A moment hierarchy for spins 1 on a polyhedron of 16 triangles and 4 hexagons

All 18 sites have spin s = 1. H = Σ J Sᵢ·Sⱼ over 36 bonds:
J = 1 on the path 1–2–…–18, 1–3, 1–10, 1–17, 2–4, 2–17, 3–10, 4–6, 5–7, 5–8, 6–15, 7–15, 8–12, 9–11, 9–12, 11–13, 13–18, 14–16, 14–18, 16–18
It has 3.9×10⁸ states and 24 site symmetries. Enclose its ground-state energy E₀.

Bounds are rounded outwards (lower ones down, upper ones up). Gaps and percentages come from the printed bounds.

Luttinger–Tisza. The matrix J has det(x − J) = x³(x + 2)⁶(x + 1)³(x − 1)²(x − 3)³(x − 4). Its lowest eigenvalue is −2 (6-fold), so J + μ ⪰ 0 for μ = 2. Then H + ½Σ μSᵢ² is a sum of squares, and E₀ ≥ −½Σ μ s(s+1) = −½(18×2×2) ≥ −36.000. With s² instead, unentangled states have ⟨H⟩ ≥ −18.000.

Or split H into solvable pieces and their symmetry images, and add up the minima. S(A) sums the spins on the sites A:
  0.5 S(1,2,17)² ≥ 0 [12 images]
Subtract the squares' s(s+1) terms, 18×2 = 36. So E₀ ≥ −36.

From above, couple spins of sizes a and b to c (a ⊗ b → c), step by step. In a coupled state Sᵢ acts as gᵢS(A) (projection theorem), with g = 1 at first. Joining A to B adds the energy K times the product S(A)·S(B), where K = Σ J gᵢgⱼ over the bonds between them:
  Align S(1,2) to 2: g = 1/2, inner bonds 1×1 = 1.
  Align S(4,7) to 2: g = 1/2.
  Align S(5,15) to 2: g = 1/2.
  Align S(6,8) to 2: g = 1/2.
  Align S(10,12) to 2: g = 1/2.
  Align S(13,16) to 2: g = 1/2.
  Align S(14,18) to 2: g = 1/2, inner bonds 1×1 = 1.
  S(10,12) with S₁₁, 2 ⊗ 1 → 1: product (2 − 6 − 2)/2 = −3, K = 2×1×(1/2) = 1, energy −3; g scales by (6 − 3)/2 = 3/2 and −1/2.
  S(1,2) with S₁₇, 2 ⊗ 1 → 1: product (2 − 6 − 2)/2 = −3, K = 2×1×(1/2) = 1, energy −3; g scales by (6 − 3)/2 = 3/2 and −1/2.
  S₉ with S(10,11,12), 1 ⊗ 1 → 0: product (0 − 2 − 2)/2 = −2, K = 2×1×(3/4) + 1×(−1/2) = 1, energy −2.
  S(1,2,17) with S₃, 1 ⊗ 1 → 0: product (0 − 2 − 2)/2 = −2, K = 2×1×(3/4) = 1.5, energy −3.
  S(4,7) with S(6,8), 2 ⊗ 2 → 2: product (6 − 6 − 6)/2 = −3, K = 3×1×(1/2)×(1/2) = 0.75, energy −2.25; g scales by 1/2 and 1/2.
  S(4,6,7,8) with S(5,15), 2 ⊗ 2 → 0: product (0 − 6 − 6)/2 = −6, K = 6×1×(1/4)×(1/2) = 0.75, energy −4.5.
  S(13,16) with S(14,18), 2 ⊗ 2 → 0: product (0 − 6 − 6)/2 = −6, K = 4×1×(1/2)×(1/2) = 1, energy −6.
So E₀ ≤ 2×1 − 3×3 − 2 − 2.25 − 4.5 − 6 = −21.75, with S = 0.

Matrix-product states of spin 0 keeping 10, 30, 100 and 300 multiplets (23 s) certify E₀ ≤ −24.506, −25.114, −25.367 and −25.411. From below, minimize ⟨H⟩ over moments that obey ⟨O†O⟩ ≥ 0 for O in a growing span of operators, and two commutator conditions that any ground state meets. Quadratics are Sᵢ·Sⱼ, Sᵢ×Sⱼ and the symmetric traceless tensors SᵢᵃSⱼᵇ (also with i = j). Gaps are relative to the best trial energy, −25.411:
  the identity and the 18 spins, which is Luttinger–Tisza with the best μ (11 moments, <0.1 s): E₀ ≥ −36.000, gap 42%
  + quadratics on the 36 bonds (129 moments, 0.2 s): E₀ ≥ −27.960, gap 10%
  + quadratics on 84 pairs within distance 2 (408 moments, 0.7 s): E₀ ≥ −27.707, gap 9.0%
  + quadratics on all 153 pairs (558 moments, 2 s): E₀ ≥ −27.460, gap 8.1%
  + ⟨[H, Sᵢ·Sⱼ×Sₖ]⟩ = 0 (558 moments, 2 s): E₀ ≥ −27.450, gap 8.0%
  + ⟨[O†, [H, O]]⟩ ≥ 0 (558 moments, 6 s): E₀ ≥ −27.112, gap 6.7%
  + Sᵢ(Sⱼ·Sₖ) and Sᵢ·Sⱼ×Sₖ on connected sites (2509 moments, 23 s): E₀ ≥ −26.353, gap 3.7%
So −1.4641 ≤ E₀/18 ≤ −1.4117. Entanglement gains at least −18 + 25.411 = 7.411, and the enclosure's width, 0.942, is 13% of that.

The quadratics gain 8.54 in reaching −27.460. That bound falls to −28.322 (10% of the gain lost) without Sᵢ·Sⱼ, falls to −32.659 (61% of the gain lost) without Sᵢ×Sⱼ and falls to −27.532 (under 1% of the gain lost) without the tensors.

Uncertified mean ⟨Sᵢ·Sⱼ⟩ in the last relaxation (trial state in brackets), for 114 of the 153 pairs:
  distance 1: −0.615 (−0.638) on 12 pairs like 1–2, −0.791 (−0.740) on 24 pairs like 1–10
  distance 2: 0.625 (0.692) on 12 pairs like 1–4, 0.312 (0.556) on 12 pairs like 1–9, 0.239 (−0.101) on 12 pairs like 1–11, −0.035 (−0.180) on 12 pairs like 4–8
  distance 3: −0.313 (−0.329) on 24 pairs like 1–5
  distance 4: 0.314 (0.496) on 6 pairs like 1–7
The pieces' gap of 42% arises as the trial state's unrounded correlations give 0.5 S(1,2,17)² ≈ 0.88 against 0.

With ⟨H⟩ at most the trial energy, quadratics and commutators certify that in any ground state ⟨Sᵢ·Sⱼ⟩, averaged over the 12 pairs like 1–2, is in [−0.804, −0.184], out of [−2, 1]. Likewise S(S+1) ≤ 11, so the total spin is at most 2.